A one-dimensional cluster A₂B₂C with contact forces

The real line holds two bosons A of mass 9, two bosons B of mass 5 and one particle C of mass 5. H = Σpᵢ²/2mᵢ + Σgᵢⱼδ(xᵢ − xⱼ) over ten pairs (ħ = 1), where g(AA) = 1, g(AB) = −2, g(AC) = −2, g(BB) = −3 and g(BC) = 1. Is A₂B₂C stable, and where is the bottom E of its spectrum?

Decimal bounds, including those on the margin of stability, are rounded outwards (lower ones down, upper ones up). Percentages come from the printed bounds.

A pair of reduced mass μ has the cusp exp(−κ|x|), with κ = −μg: κ(AA) = −1 × 9/2 = −9/2, κ(AB) = 2 × 45/14 = 45/7, κ(AC) = 2 × 45/14 = 45/7, κ(BB) = 3 × 5/2 = 15/2 and κ(BC) = −1 × 5/2 = −5/2. So AB is bound at −½ × 45/7 × 2 = −45/7, AC is bound at −½ × 45/7 × 2 = −45/7 and B₂ is bound at −½ × 15/2 × 3 = −45/4.

Hall–Post: the internal kinetic energy is the sum of the pairs' relative ones with weights (mᵢ + mⱼ)/33, and each weight divides that pair's energy. Dropping the AA and BC repulsion leaves E ≥ −4 × (45/7)/(14/33) − 2 × (45/7)/(14/33) − (45/4)/(10/33) = −50193/392 ≥ −128.0434.

Barta: E is at least the least Hψ/ψ of any positive ψ. The product ψ of the ten cusps cancels every δ, and decays in each gap at the rate a = Σκ of the pairs spanning it. With vᵢ = −∂ᵢ ln ψ/mᵢ, the 16 orderings up to reflection have
ordering | a | v | Hψ/ψ = −Σ½mv² | probability
AABBC | 207/14, 270/7, 215/7, 55/7 | −23/14, −37/14, 11/7, 32/7, 11/7 | −21201/196 | 0.0290
AABCB | 207/14, 270/7, 215/7, 125/7 | −23/14, −37/14, 11/7, 18/7, 25/7 | −19241/196 | 0.0128
AACBB | 207/14, 270/7, 145/7, 125/7 | −23/14, −37/14, 25/7, 4/7, 25/7 | −21201/196 | 0.0189
ABABC | 207/14, 277/14, 215/7, 55/7 | −23/14, −1, −17/14, 32/7, 11/7 | −15621/196 | 0.0566
ABACB | 207/14, 277/14, 215/7, 125/7 | −23/14, −1, −17/14, 18/7, 25/7 | −13661/196 | 0.0249
ABBAC | 207/14, 277/14, 137/14, 55/7 | −23/14, −1, 2, 3/14, 11/7 | −6081/196 | 0.1776
ABBCA | 207/14, 277/14, 137/14, 207/14 | −23/14, −1, 2, −1, 23/14 | −7701/196 | 0.0944
ABCAB | 207/14, 277/14, 277/14, 125/7 | −23/14, −1, 0, 3/14, 25/7 | −9161/196 | 0.0387
ABCBA | 207/14, 277/14, 277/14, 207/14 | −23/14, −1, 0, 1, 23/14 | −5741/196 | 0.0233
ACABB | 207/14, 137/14, 145/7, 125/7 | −23/14, 1, −17/14, 4/7, 25/7 | −10581/196 | 0.0746
ACBAB | 207/14, 137/14, 277/14, 125/7 | −23/14, 1, −2, 3/14, 25/7 | −11121/196 | 0.0781
BAABC | 125/7, 277/14, 215/7, 55/7 | −25/7, −3/14, −17/14, 32/7, 11/7 | −19041/196 | 0.0469
BAACB | 125/7, 277/14, 215/7, 125/7 | −25/7, −3/14, −17/14, 18/7, 25/7 | −17081/196 | 0.0206
BABAC | 125/7, 277/14, 137/14, 55/7 | −25/7, −3/14, 2, 3/14, 11/7 | −9501/196 | 0.1471
BACAB | 125/7, 277/14, 277/14, 125/7 | −25/7, −3/14, 0, 3/14, 25/7 | −12581/196 | 0.0160
BBAAC | 125/7, 145/7, 137/14, 55/7 | −25/7, −4/7, 17/14, 3/14, 11/7 | −8961/196 | 0.1405
The least value, in AABBC and AACBB, proves E ≥ −21201/196 ≥ −108.1684. The probabilities go as 1/Πa, halved for ABCBA and BACAB with no separate mirror image, and averaging with their unrounded values gives E ≤ −53.7866.

The v need not be a gradient. Squaring ∂ᵢ + mᵢvᵢ proves E ≥ −max Σ½mv² whenever the separation speeds of two neighbours, before and after their exchange, add up to at least −2g: −2 for AA, 4 for AB, 4 for AC, 6 for BB and −2 for BC. The optimum rounds to this, with v reversed and negated in mirror images.
ordering | v | Σ½mv²
AABBC | −0.98, −1.98, 0.73, 3.73, 0.87 | 59.97035
AABCB | −1.16, −2.16, 1.25, 1.94, 2.8 | 59.96565
AACBB | −0.99, −1.99, 2.59, −0.1, 2.9 | 60.05115
ABABC | −1.9, −1.36, −0.07, 3.79, 1.11 | 59.88155
ABACB | −1.98, −1.07, −0.48, 2.4, 3.08 | 59.65685
ABBAC | −2.44, −1.7, 1.3, 1.44, 2.22 | 59.8934
ABBCA | −2.25, −0.94, 2.06, −1.02, 2.2 | 59.98025
ABCAB | −2.24, −0.96, −0.21, 0.91, 3.54 | 60.0489
ABCBA | −2.45, −1.08, 0, 1.08, 2.45 | 59.8545
ACABB | −2.09, 0.04, −0.54, 0.85, 3.85 | 59.83515
ACBAB | −2, 0.85, −1.9, 0.71, 3.4 | 59.9997
BAABC | −3.26, 0.2, −0.8, 3.32, 1.04 | 59.889
BAACB | −3.11, −0.02, −1.02, 2.35, 2.63 | 59.96235
BABAC | −3.93, −0.67, 1.13, 1.01, 2.16 | 60.079
BACAB | −3.35, −0.63, 0, 0.63, 3.35 | 59.6846
BBAAC | −3.94, −0.94, 1.26, 0.26, 2.13 | 59.80865
In BBAAC, for instance, BB has 2 × 3 = 6, BA has 2.2 + 1.8 = 4 with BABAC, AA has 2 × (−1) = −2 and AC has 1.87 + 2.13 = 4 with BBACA. Hence E ≥ −60.079.

For an upper bound, let the rate in a gap depend freely on the two groups that it separates: a = 17.6 for A–AB₂C, 17.9 for B–A₂BC, 9 for C–A₂B₂, 34.8 for A₂–B₂C, 23.1 for AB–ABC, 15.4 for AC–AB₂, 22.6 for B₂–A₂C and 28.4 for BC–A₂B.
ordering | probability, rounded to sum to 1 | v | Σ½mv² | contacts Σga
AABBC | 0.0476 | −88/45, −86/45, 1.28, 3.88, 1.8 | 83.48 | 17.6 − 69.6 − 85.2 + 9 = −128.2
AABCB | 0.0239 | −88/45, −86/45, 1.28, 2.1, 3.58 | 80.81 | 17.6 − 69.6 + 28.4 + 17.9 = −5.7
AACBB | 0.0300 | −88/45, −86/45, 2.44, 0.94, 3.58 | 82.78 | 17.6 − 69.6 + 22.6 − 53.7 = −83.1
ABABC | 0.0716 | −88/45, −1.1, −53/90, 3.88, 1.8 | 67.53 | −35.2 − 46.2 − 56.8 + 9 = −129.2
ABACB | 0.0360 | −88/45, −1.1, −53/90, 2.1, 3.58 | 64.86 | −35.2 − 46.2 − 56.8 + 17.9 = −120.3
ABBAC | 0.1321 | −88/45, −1.1, 1.54, 32/45, 1.8 | 36.54 | −35.2 − 69.3 − 30.8 − 18 = −153.3
ABBCA | 0.0675 | −88/45, −1.1, 1.54, −0.44, 88/45 | 43.86 | −35.2 − 69.3 + 15.4 − 35.2 = −124.3
ABCAB | 0.0443 | −88/45, −1.1, 0, 26/45, 3.58 | 53.78 | −35.2 + 23.1 − 46.2 − 35.8 = −94.1
ABCBA | 0.0225 | −88/45, −1.1, 0, 1.1, 88/45 | 40.47 | −35.2 + 23.1 + 23.1 − 35.2 = −24.2
ACABB | 0.0679 | −88/45, 0.44, −0.8, 0.94, 3.58 | 54.82 | −35.2 − 30.8 − 45.2 − 53.7 = −164.9
ACBAB | 0.0664 | −88/45, 0.44, −1.54, 26/45, 3.58 | 57.17 | −35.2 + 15.4 − 46.2 − 35.8 = −101.8
BAABC | 0.0704 | −3.58, −26/45, −53/90, 3.88, 1.8 | 80.84 | −35.8 + 23.1 − 56.8 + 9 = −60.5
BAACB | 0.0354 | −3.58, −26/45, −53/90, 2.1, 3.58 | 78.17 | −35.8 + 23.1 − 56.8 + 17.9 = −51.6
BABAC | 0.1299 | −3.58, −26/45, 1.54, 32/45, 1.8 | 49.85 | −35.8 − 46.2 − 30.8 − 18 = −130.8
BACAB | 0.0218 | −3.58, −26/45, 0, 26/45, 3.58 | 67.09 | −35.8 − 46.2 − 46.2 − 35.8 = −164
BBAAC | 0.1327 | −3.58, −0.94, 0.8, 32/45, 1.8 | 47.51 | −53.7 − 45.2 + 15.4 − 18 = −101.5
The unrounded entries give E ≤ −56.8799, and sums of 3, 8 and 24 such functions, with identical particles told apart and then symmetrized, give −57.3105, −57.7513 and −57.9440 (4.0 s).

Against E ≤ −57.9440, relative gaps are 121% for Hall–Post, 87% for Barta and 3.4% for the unrounded v, whose bound is −59.9208 (50 ms). Dropping the AA repulsion lowers that to −66.236. Dropping the BC repulsion lowers that to −70.011. Uncertified, the optimum's multipliers (and the trial state) give probability 0.097 (0.124) to ABBAC, 0.109 (0.123) to BABAC and 0.114 (0.119) to BBAAC, the trial state's three likeliest orderings, while ⟨δ⟩ is 4.97 (5.88) for AA, 9.34 (9.11) for AB, 6.58 (6.68) for AC, 10.41 (10.20) for BB and 3.73 (4.27) for BC.

The same bound on the fragments gives thresholds of at least −51.0518 for C + A₂B₂, at least −38.5213 for AC + AB₂, at least −34.0730 for A + AB₂C, at least −24.0059 for B + A₂BC, at least −23.9565 for B₂ + A₂C, at least −17.3576 for AB + ABC, at least −12.7065 for BC + A₂B and at least −11.2501 for A₂ + B₂C. So A₂B₂C is stable, by at least 6.8922, or about 12% of |E|.